Particular solutions in a notched heptagon

The vertices are A(0, 0), B(8, 1), C(7, 4), D(4, 3), E(6, 6), F(2, 6) and G(0, 5), anticlockwise. Enclose the lowest eigenvalues of the continuum −∇² with hard walls.

Bounds are rounded outwards (lower ones down, upper ones up), and the relative error ε is rounded up.

In polar coordinates about a corner, with θ = 0 on the next side and continuous across the polygon, write [ν] = J_ν(0.892r) sin νθ. If ν is a multiple of 180°/angle, this vanishes on both adjacent sides. The sum u of the terms below solves −∇²u = 0.892²u exactly, and is fitted to be small on the walls. Every fit starts from an accurate finite-element estimate of the level.

corner | angle | terms | r, θ at (2, 3) | value there
A | 82.87° | −1.56[2.172] | 3.606, 49.2° | −0.710
B | 78.69° | −1.24[2.287] | 6.325, 53.1° | 0.049
C | 90° | 1.52[2] − 1.46[4] | 5.099, −7.1° | 0.171
D | 322.13° | 1.27[0.559] + 0.52[1.118] − 0.86[1.676] − 0.53[2.235] + 1.7[2.794] + 0.25[3.353] + 0.07[3.912] | 2.000, 123.7° | 1.142
E | 56.31° | −0.19[3.197] | 5.000, 36.9° | −0.072
F | 153.43° | 0.05[1.173] − 1.63[2.346] − 0.8[3.519] | 3.000, 63.4° | −0.226
G | 116.57° | 1.31[1.544] + 0.01[3.088] | 2.828, 45.0° | 0.641

side | u at its midpoint, corner by corner | proved bound on its size along the side
AB | 0.089 − 0.191 + 0.047 + 0.326 − 0.290 = −0.019 | 0.040
BC | 0.199 + 0.415 − 0.002 − 0.358 − 0.245 = 0.009 | 0.028
CD | 0.1822 − 0.4999 + 0.0256 + 0.5035 − 0.2116 = −0.0002 | 0.022
DE | 0.288 − 0.385 − 0.406 + 0.481 + 0.021 = −0.001 | 0.030
EF | 0.409 + 0.061 − 0.824 + 0.221 + 0.135 = 0.002 | 0.051
FG | −0.073 + 0.361 + 0.612 − 0.851 − 0.025 = 0.024 | 0.028
GA | 0.2439 + 0.2856 + 0.4556 − 0.0236 − 0.9497 = 0.0118 | 0.015

On the disc of radius 2 about (2, 3), the angular mean of u is 0.995 J₀(0.892r), whose square integrates to 0.995²π×2²(J₀² + J₁²), with J₀ = 0.349 and J₁ = 0.581 at the rim. So ‖u‖ ≥ 2.39. Then ε = (wall maximum)√area/‖u‖ ≤ 0.051√35/2.39 ≤ 0.13, and Moler–Payne puts a level between 0.892²/(1 ± ε), in [0.704, 0.915]. It is λ₁, since finite elements prove λ₂ ≥ 1.57. Longer sums, with the wavenumber refitted, give:

terms | relative error ε | lower | upper | time
24 | 0.013 | 0.794 | 0.816 | 0.5 s
32 | 0.0022 | 0.8031 | 0.8067 | 0.5 s
40 | 0.00080 | 0.8042 | 0.8056 | 0.7 s
48 | 0.00024 | 0.80470 | 0.80510 | 0.8 s

With one corner left out and all 40 terms placed at the others, ε is useless without D (ν = 0.559), 0.028 without F (ν = 1.173), 0.015 without G (ν = 1.544), 0.0014 without A (ν = 2.172), 0.00090 without C (ν = 2), 0.00085 without B (ν = 2.287) and 0.00082 without E (ν = 3.197).

Higher levels are enclosed in the same way, and numbered by finite-element bounds on their neighbours.

level | the one before ≤ | the next ≥ | ε, 48 terms | enclosure
2 | 0.805 | 1.81 | 0.00020 | 1.58578 to 1.58642
3 | 1.59 | 2.30 | 0.00037 | 1.8382 to 1.8396
4 | 1.84 | 2.82 | 0.0011 | 2.3412 to 2.3464